Lehmann's bounds on two ¹A₁′ levels of C₃¹⁶⁺ (equilateral triangle, R = 0.3 bohr)

Two electrons move in the continuum around fixed nuclei: C(1), C(2) and C(3) form an equilateral triangle of side R, where R = 0.3. In atomic units Ĥ = h₁ + h₂ + 1/r₁₂, with h = −∇²/2 − 6/r_C(1) − 6/r_C(2) − 6/r_C(3). Energies omit the nuclear repulsion, 3·36/0.3 = 360. The point group is D3h, with C(1) at (0.17, 0, 0), C(2) at (−0.09, 0.15, 0) and C(3) at (−0.09, −0.15, 0). In the sector ¹A₁′ (totally symmetric), the levels are E₀ ≤ E₁ ≤ …, with each multiplet counted once. Enclose the lowest few together.

Energy bounds are rounded outwards (lower ones and ρ down, upper ones up), and certified gaps are rounded up. The height above E₀ and its percentage come from the printed bounds.

The states of h below −12.1 are counted by the eigenvalues above 1 of its Birman–Schwinger kernel. Expanding that in 1518 Sturmians, with a bound on the rest, shows that eigenvalue number 15 is at most 0.941, so there are only 14: 4×a₁′ + 3×e′ + 2×a₂″ + e″. Gaussian orbitals |i⟩ approximate those, and 2×e′ + e″ + 2×a₁′ + a₂″ more, marked °, allow for correlation. Bounds on their residuals prove h ≥ Σ eᵢ|i⟩⟨i| − 12.1(1 − P), where P projects on all 23. These are the main ones used below, with their radius about the centre of charge and their e:

orbital | √⟨r²⟩ | e
1a₁′ | 0.226 | −65.966
1e′ | 0.321 | −40.691
2a₁′ | 0.581 | −24.763
3a₁′ | 0.65 | −17.219
4a₁′ | 1.1 | −12.834
5a₁′° | 0.48 | −5.716
6a₁′° | 0.68 | −1.939

Without repulsion a configuration has its bare energy, the sum of its e. A state with an electron outside P is only known to lie above −65.966 − 12.1 = −78.066, a ceiling on every bound from these orbitals. Bazley's projection restores part of the repulsion: by Cauchy–Schwarz, 1/r₁₂ is at least the operator that is (Q r₁₂ Q)⁻¹ on a set Q of configurations and 0 elsewhere, so that replacement lowers every level.

Alone in Q, a configuration is lifted by 1/⟨r₁₂⟩, which is less than its true ⟨1/r₁₂⟩, while the others stay at their bare energies. The lowest few are:

sector | configuration | bare | ⟨r₁₂⟩ | bare + 1/⟨r₁₂⟩ | ⟨1/r₁₂⟩
¹A₁′ | (1a₁′)² | −65.966 − 65.966 = −131.932 | 0.2919 | −128.51 | 4.43
¹A₁′ | 1a₁′ 2a₁′ | −65.966 − 24.763 = −90.729 | 0.5744 | −88.99 | 2.40
¹A₁′ | 1a₁′ 3a₁′ | −65.966 − 17.219 = −83.185 | 0.6450 | −81.63 | 1.89
¹A₁′ | (1e′)² | −40.691 − 40.691 = −81.382 | 0.3940 | −78.84 | 3.71
¹A₁′ | 1a₁′ 4a₁′ | −65.966 − 12.834 = −78.800 | 1.068 | −77.86 | 1.29
¹A₁′ | 1a₁′ 5a₁′° | −65.966 − 5.716 = −71.682 | 0.4466 | −69.44 | 3.53
¹A₁′ | 1a₁′ 6a₁′° | −65.966 − 1.939 = −67.905 | 0.5725 | −66.16 | 3.38

That projection supplies a ρ ≤ Eₙ. Take the lowest n Ritz functions ψ of K correlated Gaussians, with upper bounds λ and residuals r = (Ĥ − λ)ψ. If their matrix of (Ĥ − x)(Ĥ − ρ) has k negative eigenvalues, then at least k levels lie between x and ρ, so Eₙ₋ₖ > x. That is Lehmann's bound. Even with half its kinetic energy, h is certified to stay above −86. So with T the electrons' kinetic energy and any s > 0, Ĥ + c ≥ (T + s)/2 for c = 172 + s/2. Dividing the product by Ĥ + c gives a weighted bound, in which (ρ + c)μ takes the place of ‖r‖² when x is near λ, for a certified μ ≥ 2⟨r|(T + s)⁻¹|r⟩. For comparison, "one by one" estimates the gap from applying that to single functions from the top down, each taking as its ρ the better of the result for the level above and Bazley's bound on it.

¹A₁′ has 6·7/2 (a₁′⊗a₁′) + 5·6/2 (e′⊗e′) + 3·4/2 (a₂″⊗a₂″) + 2·3/2 (e″⊗e″) = 45 configurations. With Q made from the lowest orbitals:

orbitals | size of Q | E₀ ≥ | E₁ ≥ | E₂ ≥
1 | 1 | −128.507 | −90.729 | −83.185
3 | 2 | −128.346 | −90.729 | −83.185
4 | 3 | −128.325 | −90.729 | −83.185
5 | 5 | −128.233 | −88.897 | −83.185
9 | 8 | −128.222 | −88.888 | −83.185
14 | 20 | −128.166 | −88.785 | −81.616
19 | 31 | −128.133 | −88.781 | −81.481
23 | 45 | −127.855 | −88.520 | −81.476

Take n = 2, ρ = −81.48, s = 50 and c = 197. In brackets is each Ritz value's gap to its weighted lower bound, with both rounded outwards:

K | λ₀ | λ₁ | seconds
8 | −127.396 (0.870) | −88.259 (4.631) | 0.7
16 | −127.558 (0.144) | −88.367 (0.912) | 1.5
32 | −127.579 (0.018) | −88.395 (0.149) | 4.0
64 | −127.5815 (0.0017) | −88.399 (0.016) | 15
128 | −127.58172 (0.00020) | −88.3993 (0.0016) | 53
256 | −127.581751 (0.000019) | −88.39938 (0.00020) | 210

At K = 256, the certified gaps compare with the estimates from the matrix's diagonal alone:

level | ‖r‖²/(ρ − λ) | unweighted gap | μ(ρ + c)/(ρ − λ) | weighted gap | one by one
E₀ | 8.55/46.101751 ≈ 0.19 | 0.19 | 7.16×10⁻⁶·115.52/46.101751 ≈ 1.8×10⁻⁵ | 0.000019 | 2.0×10⁻⁵
E₁ | 6.66/6.91938 ≈ 0.96 | 0.97 | 1.13×10⁻⁵·115.52/6.91938 ≈ 0.00019 | 0.00020 | 0.00019

level | leading configurations (uncertified) | best enclosure | height above E₀
E₀ | (1a₁′)² over 99% | [−127.581770, −127.581751] | —
E₁ | 1a₁′ 2a₁′ over 99% | [−88.39958, −88.39938] | [39.182171, 39.182390] (±0.00028%)